The ⁷L terms of g⁸ with contact repulsion: a test of Hund's first rule by pair counting

Eight spin-½ fermions occupy the 18 states of one l = 4 shell, without spin–orbit coupling. With n_λ the number of pairs of orbital angular momentum λ,
H = 100 n₀ + 26 n₂ + 16 n₄ + 14 n₆ + 20 n₈,
scaled and rounded from a contact repulsion. Bound E, the lowest of the two ⁷L terms, and compare it with the term that Hund's rules pick.

Bounds are rounded outwards (lower ones down, upper ones up). Gaps and percentages come from the printed numbers.

Hund's term ⁹G occurs once and contains the determinant with m = 4, 3, 2, 1, 0, −1, −2, −3 up. That has n₁ = 7/3, n₃ = 49/9, n₅ = 77/9 and n₇ = 35/3, so E(⁹G) = 0.

Minimizing ⟨H⟩ over mean n_λ ≥ 0, under conditions that every state obeys, bounds E from below. Of the 28 pairs, spin 3 makes Y = n₁ + n₃ + n₅ + n₇ = S(S + 1)/2 + 3·8·6/8 = 24 triplets. L = 8 fixes X = 2 n₁ + 6 n₂ + 12 n₃ + 20 n₄ + 30 n₅ + 42 n₆ + 56 n₇ + 72 n₈ at 72 + 8·6·20 = 1032. So E ≥ 56.0, at n₅ = 240/13, n₆ = 4 and n₇ = 72/13. The squares of the charge and spin multipoles of rank k ≤ 8 can't be negative: G_k = 8 + 2 Σ R_k n_λ ≥ 0 and G′_k = 24 + 2 (Σ_(λ odd) − 3 Σ_(λ even)) R_k n_λ ≥ 0, with the 6j symbol R_k = 9(−1)^λ{4 4 λ; 4 4 k}. With v particles unpaired (the seniority), the quasi-spin Casimir gives n₀ = (8 − v)(12 − v)/36. Only v = 8 occurs here, so n₀ = 0.

Each step imposes the violated condition that raises the bound most. Only the closest runners-up are named, and bounds come from the unrounded minima.
1. G₂ = 8 + (1540 n₀ + 1309 n₁ + 883 n₂ + 334 n₃ − 230 n₄ − 665 n₅ − 791 n₆ − 392 n₇ + 784 n₈)/770 is −14.9 there. Imposing G₂ ≥ 0 gains nothing, but moves the minimum to n₁ = 409/81, n₅ = 311/39, n₆ = 4 and n₇ ≈ 10.98.
2. G₃ = 8 − (770 n₀ + 539 n₁ + 167 n₂ − 191 n₃ − 365 n₄ − 245 n₅ + 119 n₆ + 392 n₇ − 196 n₈)/385 is −6.41 there. Imposing G₃ ≥ 0 gains nothing, but moves the minimum to n₁ ≈ 0.351, n₃ ≈ 8.97, n₅ ≈ 2.55, n₆ = 4 and n₇ ≈ 12.13.
3. G₄ = 8 + (2002 n₀ + 1001 n₁ − 299 n₂ − 949 n₃ − 467 n₄ + 581 n₅ + 721 n₆ − 784 n₇ + 196 n₈)/1001 is −5.29 there. Imposing G₄ ≥ 0 gives E ≥ 58.1, at n₁ ≈ 1.43, n₃ ≈ 6.53, n₅ ≈ 4.86, n₆ = 91/25, n₇ ≈ 11.18 and n₈ = 9/25. In its place, G₇ (which was −1.6) would give 57.2.
Now all 16 hold. The linear program's multipliers give a certificate, in which no term after the first is negative in this sector. Using Σ n_λ = 28,
H = 1454/25 + (2138/25) n₀ + (408/35) n₂ + (262/175) n₄ + (11/7) G₂ + (11/10) G₃ + (143/350) G₄ − (72/5) (Y − 24) + (7/100) (X − 1032) ≥ 1454/25.

The best ⁷L vector in 6 determinants, with n_λ ≈ 0, 1.81, 0.24, 4.38, 1.08, 8.09, 0.90, 9.72, 1.78, gives E ≤ 71.8. Its excess of 13.7 over 58.1 comes from the certificate's terms (multiplier times value in the unrounded state), led by (11/10)·4.44 for G₃ (36%), (11/7)·1.87 for G₂ (21%), (408/35)·0.243 for n₂ (21%), (262/175)·1.08 for n₄ (12%) and (143/350)·3.16 for G₄ (9%). The other 1% is rounding. The linear program (3 ms) leaves a gap of 19% of 71.8, that vector's distance to ⁹G. For O cubic in the fermion operators, O†O + OO† ≥ 0 has no three-body part. These T1 and T2 conditions (0.1 s) raise the bound to 62.4 (gap 13%).
So 62.4 ≤ E − E(⁹G) ≤ 71.8, with the lower bound from the run with T1 and T2, whose own certificate isn't printed. The ⁷L terms obey Hund's first rule, as the sum rules already show.

Lower and upper bounds on the lowest term of each of these types, measured from ⁹G:
term | how many | linear program | + T1, T2 | at most
⁷F | 4 | 56.0 | 59.0 | 62.5
⁷G | 3 | 56.0 | 59.4 | 67.0
⁷H | 4 | 56.0 | 59.8 | 65.8
⁷I | 3 | 56.0 | 60.5 | 65.4
⁷K | 3 | 57.0 | 61.4 | 71.4
⁷L | 2 | 58.1 | 62.4 | 71.8
⁷M | 2 | 59.4 | 63.6 | 71.9
⁷N | 1 | 60.8 | 64.9 | 74.0
⁷O | 1 | 62.3 | 66.4 | 69.4